Ranking seven arrangements of two electrons on six charges 2/3 at R = 2.5 bohr

Two electrons (three for doublets and quartets) move in the continuum around fixed charges Z = 2/3, 2/3, 2/3, 2/3, 2/3 and 2/3. In atomic units Ĥ is the sum of h = −∇²/2 − ΣZ/r for each electron and the Coulomb energies among the electrons and among the centres. With R = 2.5, the shapes are:
(a) X(1), X(2), X(3), X(4), X(5) and X(6) lie on a line in that order, with spacing R (D∞h)
(b) X(1) and X(2) are the poles of a regular octahedron with every edge R, and X(3), X(4), X(5) and X(6) go round its equator (Oh)
(c) X(2), X(3), X(4), X(5) and X(6) go round a regular pentagon, at a distance R from X(1) at its centre (D5h)
(d) X(1), X(2), X(3), X(4), X(5) and X(6) go round a regular hexagon of side R (D6h, in the xy plane, with X(1) at (2.50, 0, 0))
(e) X(2) and X(3) are the poles of a trigonal bipyramid and X(4), X(5) and X(6) its equator, all at a distance R from X(1) at its centre (D3h)
(f) a right triangular prism with every edge R has X(1), X(2) and X(3) at its base, and X(4), X(5) and X(6) above them in that order (D3h)
(g) X(1), X(2) and X(3) form an equilateral triangle of side 2R, and X(4), X(5) and X(6) are the midpoints of the sides opposite them, in that order (D3h)
How are their lowest singlets, triplets, doublets and quartets ordered?

Bounds are rounded outwards (lower ones down, upper ones up). Widths come from the printed bounds.

Each shape's own Coulomb energy, and certified bounds on its lowest one-electron levels, are:

shape | centres' energy | lower bounds on the levels of h
(a) | 5·(4/9)/2.5 + 4·(4/9)/5 + 3·(4/9)/7.5 + 2·(4/9)/10 + (4/9)/12.5 ≈ 1.547 | 1σg −1.1502, 1σu −1.0445, 2σg −0.9250
(b) | 12·(4/9)/2.5 + 3·(4/9)/3.536 ≈ 2.510 | 1a₁g −1.7392, 1t₁u −1.2793, 1eg −0.9139
(c) | 5·(4/9)/2.5 + 5·(4/9)/2.939 + 5·(4/9)/4.755 ≈ 2.112 | 1a₁′ −1.5303, 1e₁′ −1.1921, 1a₂″ −0.9311
(d) | 6·(4/9)/2.5 + 6·(4/9)/4.33 + 3·(4/9)/5 ≈ 1.949 | 1a₁g −1.3654, 1e₁u −1.1687, 1e₂g −0.8950
(e) | 5·(4/9)/2.5 + 6·(4/9)/3.536 + 3·(4/9)/4.33 + (4/9)/5 ≈ 2.040 | 1a₁′ −1.5150, 1a₂″ −1.1378, 1e′ −1.1034
(f) | 9·(4/9)/2.5 + 6·(4/9)/3.536 ≈ 2.354 | 1a₁′ −1.6435, 1a₂″ −1.2863, 1e′ −1.2131
(g) | 9·(4/9)/2.5 + 3·(4/9)/4.33 + 3·(4/9)/5 ≈ 2.175 | 1a₁′ −1.5558, 1e′ −1.2202, 1a₂″ −0.9411

The electrons' repulsion is positive, so filling those levels gives a lower bound, called bare. Bazley's bound restores part of the repulsion, by the Cauchy–Schwarz inequality 1/r₁₂ ≥ (Q r₁₂ Q)⁻¹ on a set Q of orbital pairs. Correlated Gaussians give the upper bound. If that lies below Bazley's bound ρ on the next level of the same symmetry (or a later one, if several are treated together), their residual, weighted by the inverse kinetic energy, gives a third lower bound (Temple and Lehmann). The lowest singlet has no node and so is totally symmetric, while for other spins the lower bounds are taken over every symmetry and Gaussians are tried in the likeliest. The leading configurations' weights are uncertified. Energies below include the centres' own, unrounded. Each enclosure's width is divided by the difference between the table's highest and lowest upper bounds, and braces group chains of overlapping enclosures.

singlet | lowest found | bare | Bazley | best enclosure | width
(a) | ¹Σg⁺ (1σg)² 59% | −0.754 | −0.467 | [−0.4616936, −0.4616590] | 0.037%
(b) | ¹A₁g (1a₁g)² 94% | −0.968 | −0.499 | [−0.4869673, −0.4869344] | 0.035%
(c) | ¹A₁′ (1a₁′)² 90% | −0.949 | −0.514 | [−0.50194613, −0.50194015] | 0.0064%
(d) | ¹A₁g (1a₁g)² 89% | −0.782 | −0.445 | [−0.439535, −0.439517] | 0.019%
(e) | ¹A₁′ (1a₁′)² 90% | −0.991 | −0.546 | [−0.5331881, −0.5331613] | 0.029%
(f) | ¹A₁′ (1a₁′)² 94% | −0.933 | −0.494 | [−0.4831923, −0.4831743] | 0.019%
(g) | ¹A₁′ (1a₁′)² 91% | −0.938 | −0.504 | [−0.4923020, −0.4922865] | 0.017%

So (e) < (c) < (g) < (b) < (f) < (a) < (d), with (e) the lowest of these by at least 0.03121517. Of 21 comparisons with the upper bounds, the bare bounds settle 0, Bazley's 17 and the best 21. Without the centres' energy the order is (b) < (f) < (g) < (c) < (e) < (d) < (a).

triplet | lowest found | bare | Bazley | best enclosure | width
(a) | ³Σu⁺ 1σg 1σu 91% | −0.649 | −0.453 | [−0.4490817, −0.4490647] | 0.0059%
(b) | ³T₁u 1a₁g 1t₁u 98% | −0.509 | −0.168 | [−0.1613346, −0.1612845] | 0.017%
(c) | ³E₁′ 1a₁′ 1e₁′ 97% | −0.611 | −0.310 | [−0.3052462, −0.3052261] | 0.0070%
(d) | ³E₁u 1a₁g 1e₁u 97% | −0.585 | −0.329 | [−0.3268046, −0.3267342] | 0.024%
(e) | ³A₂″ 1a₁′ 1a₂″ 97% | −0.613 | −0.309 | [−0.3042445, −0.3042215] | 0.0080%
(f) | ³A₂″ 1a₁′ 1a₂″ 98% | −0.576 | −0.255 | [−0.2496858, −0.2496605] | 0.0088%
(g) | ³E′ 1a₁′ 1e′ 97% | −0.602 | −0.296 | [−0.291579, −0.291471] | 0.038%

So (a) < (d) < (c) < (e) < (g) < (f) < (b), with (a) the lowest of these by at least 0.1222601. Of 21 comparisons with the upper bounds, the bare bounds settle 0, Bazley's 20 and the best 21. Without the centres' energy the order is (b) < (f) < (g) < (c) < (e) < (d) < (a).

doublet | lowest found | bare | Bazley | best enclosure | width
(a) | ²Σu⁺ | −1.799 | −1.050 | [−1.04479, −1.03540] | 24%
(b) | ²T₁u | −2.248 | −1.064 | [−1.064, −1.0385] | 65%
(c) | ²E₁′ | −2.141 | −1.082 | [−1.082, −1.0614] | 52%
(d) | ²E₁u | −1.951 | −1.042 | [−1.042, −1.0292] | 33%
(e) | ²A₂″ | −2.128 | −1.064 | [−1.064, −1.0426] | 54%
(f) | ²A₂″ | −2.220 | −1.091 | [−1.07574, −1.06857] | 18%
(g) | ²E′ | −2.158 | −1.083 | [−1.083, −1.0614] | 55%

So {(g), (c), (f), (b), (e), (a), (d)}. Within braces, (g) and (c) lie below (a) and (d); (f) lies below (b), (e) and (a); (e) lies below (d). Of 21 comparisons with the upper bounds, the bare bounds settle 0, Bazley's 9 and the best 9. Without the centres' energy the order is (b) < (f) < (g) < (c) < (e) < (d) < (a).

quartet | lowest found | bare | Bazley | best enclosure | width
(a) | ⁴Σu⁺ | −1.574 | −0.988 | [−0.98092, −0.97855] | 1.2%
(b) | ⁴T₁g | −1.788 | −0.788 | [−0.78315, −0.77384] | 4.5%
(c) | ⁴A₂′ | −1.803 | −0.932 | [−0.92509, −0.92173] | 1.6%
(d) | ⁴A₂g | −1.754 | −0.973 | [−0.96805, −0.96623] | 0.89%
(e) | ⁴E″ | −1.717 | −0.845 | [−0.845, −0.8336] | 5.6%
(f) | ⁴E″ | −1.789 | −0.837 | [−0.837, −0.8236] | 6.5%
(g) | ⁴A₂′ | −1.822 | −0.936 | [−0.93292, −0.92589] | 3.4%

So (a) < (d) < (g) < (c) < {(e), (f)} < (b), with (a) the lowest of these by at least 0.01050. Of 21 comparisons with the upper bounds, the bare bounds settle 0, Bazley's 19 and the best 20. Without the centres' energy the order is (b) < (f) < (g) < (c) < (d) < (e) < (a).